Weighted Anderson clusters for the spin-(½, ½, 1, ½, ½) Heisenberg kagome strip

Each cell n ∈ ℤ has spins aₙ, bₙ, cₙ, dₙ and fₙ of lengths ½, ½, 1, ½ and ½ (ħ = 1), and

H = Σₙ [aₙ·cₙ + bₙ·cₙ + cₙ·dₙ + cₙ·fₙ + 0.75 (aₙ·dₙ + bₙ·fₙ + dₙ·aₙ₊₁ + fₙ·bₙ₊₁)].

Bound the ground-state energy per cell, e, by sharing each coupling among its copies in a finite cluster, equally and then optimally.

Gaps come from the printed, rounded bounds.

If the translates of K add up to H, then e is at least K's lowest level. All bounds are verified and rounded outwards. On the consecutive sites a₁, b₁, c₁, d₁, f₁, a₂, b₂ (written a₁…b₂), equal shares give

K = a₁·c₁ + b₁·c₁ + c₁·d₁ + c₁·f₁ + (3/4) (a₁·d₁ + b₁·f₁ + d₁·a₂ + f₁·b₂).

The sectors of K begin at −3.4544 for total spin 0 (9 multiplets), −3.111 for 1 (19), −2.402 for 2 (15), −0.340 for 3 (6) and 2.75 for 4 (1). So e ≥ −3.455.

On a₁…c₂, equal shares give

K = (1/2) (a₁·c₁ + a₂·c₂ + b₁·c₁ + b₂·c₂) + c₁·d₁ + c₁·f₁ + (3/4) (a₁·d₁ + b₁·f₁ + d₁·a₂ + f₁·b₂).

The lowest sectors of K begin at −3.27902 for total spin 0 (19 multiplets), −3.277 for 1 (43), −2.712 for 2 (40) and −1.772 for 3 (22). So e ≥ −3.280.

The lowest multiplet has ⟨a₁·c₁⟩ = −0.08 and ⟨a₂·c₂⟩ = −0.94; ⟨b₁·c₁⟩ = −0.08 and ⟨b₂·c₂⟩ = −0.94. To first order, moving part of a positive coupling to a copy with a higher mean raises the level. Optimizing and rounding gives

K = 0.75 a₁·c₁ + 0.25 a₂·c₂ + 0.75 b₁·c₁ + 0.25 b₂·c₂ + c₁·d₁ + c₁·f₁ + 0.75 a₁·d₁ + 0.75 b₁·f₁ + 0.75 d₁·a₂ + 0.75 f₁·b₂.

The lowest sectors of K begin at −3.105 for total spin 0, −3.220 for 1, −2.732 for 2 and −1.937 for 3. So e ≥ −3.220. This cluster's −3.214 in the table below uses the shares before rounding.

Matrix-product states of bond dimension χ give e ≤ −2.801 (χ = 2), −3.082 (χ = 4), −3.132 (χ = 8), −3.137 (χ = 16) and −3.138 (χ = 32 to 48). For 11 of the 24 clusters tried, picked by their results, the table has the lower bound with equal shares, that level's total spin, and the bound with optimized shares. A gap is the distance to −3.138 as a fraction of |e| ≈ 3.138.

cluster | spins | states | equal shares | total spin | gap | optimized | gap | time
a₁…b₂ | 7 | 192 | −3.455 | 0 | 10% | −3.455 | 10% | 0.01 s
d₁…a₃ | 8 | 384 | −3.310 | ½ | 5.5% | −3.310 | 5.5% | 0.01 s
f₁…b₃ | 8 | 384 | −3.310 | ½ | 5.5% | −3.310 | 5.5% | 0.02 s
a₁…c₂ | 8 | 576 | −3.280 | 0 | 4.5% | −3.214 | 2.4% | 0.04 s
b₁…d₂ | 8 | 576 | −3.444 | 0 | 9.8% | −3.430 | 9.3% | 0.05 s
c₁…f₂ | 8 | 576 | −3.280 | 0 | 4.5% | −3.214 | 2.4% | 0.05 s
d₁…b₃ | 9 | 768 | −3.197 | 1 | 1.9% | −3.197 | 1.9% | 0.02 s
c₁…b₃ | 10 | 2304 | −3.656 | 0 | 17% | −3.197 | 1.9% | 0.1 s
b₁…b₃ | 11 | 4608 | −3.429 | ½ | 9.3% | −3.189 | 1.6% | 0.3 s
a₁…b₃ | 12 | 9216 | −3.213 | 1 | 2.4% | −3.169 | 0.99% | 0.5 s
d₁…a₄ | 13 | 18432 | −3.230 | ½ | 2.9% | −3.169 | 0.99% | 2 s

So −3.169 ≤ e ≤ −3.138. The lower bound comes from the row d₁…a₄, whose shares are listed below. The cluster b₁…d₂, which cuts a₁·c₁, a₁·d₁, f₀·b₁ on the left and c₂·f₂, b₂·f₂, d₂·a₃ on the right, leaves an optimized gap of 0.292, which is 3.8 times the 0.076 of a₁…c₂, which cuts d₀·a₁, f₀·b₁ on the left and c₂·d₂, c₂·f₂, a₂·d₂, b₂·f₂ on the right. On c₁…b₃ optimizing gains 0.459. With the rest kept equal, reweighting cₙ·dₙ and cₙ·fₙ alone recovers over 99.9% of the unrounded gain; dₙ·aₙ₊₁ and fₙ·bₙ₊₁ alone, 82% (separate gains need not add up).

On d₁…a₄, the rounded shares below, listed from left to right, prove e ≥ −3.169. At the optimum, some state of the lowest level gives all copies of a term one mean. The means are uncertified.

term | copies' means at equal shares | new shares | common mean at the optimum | trial state
aₙ·cₙ | −0.71, −0.75 | 0.63, 0.37 | −0.689 | −0.691
bₙ·cₙ | −0.54, −0.65 | 0.63, 0.37 | −0.686 | −0.691
cₙ·dₙ | −0.78, −0.57 | 0.76, 0.24 | −0.704 | −0.691
cₙ·fₙ | −0.69, −0.85 | 0.78, 0.22 | −0.705 | −0.691
aₙ·dₙ | 0.19, 0.16 | 0.52, 0.23 | 0.175 | 0.165
bₙ·fₙ | 0.12, 0.21 | 0.51, 0.24 | 0.175 | 0.165
dₙ·aₙ₊₁ | −0.43, −0.32, −0.60 | 0.2, 0.53, 0.02 | −0.430 | −0.414
fₙ·bₙ₊₁ | −0.59, −0.42 | 0.2, 0.55 | −0.432 | −0.414

With coupling J on aₙ·dₙ, bₙ·fₙ, dₙ·aₙ₊₁ and fₙ·bₙ₊₁, the cluster a₁…c₂ has these rounded best shares. The upper bounds use χ ≤ 16.

J | equal-share bound | shares of aₙ·cₙ | bₙ·cₙ | e ≥ | e ≤
0.375 | −3.223 | 0.75, 0.25 | 0.75, 0.25 | −3.079 | −3.009
1.125 | −3.597 | 0.7, 0.3 | 0.7, 0.3 | −3.496 | −3.377
1.5 | −4.068 | 0.75, 0.25 | 0.75, 0.25 | −3.971 | −3.713
2.25 | −5.429 | 0.7, 0.3 | 0.7, 0.3 | −5.211 | −4.619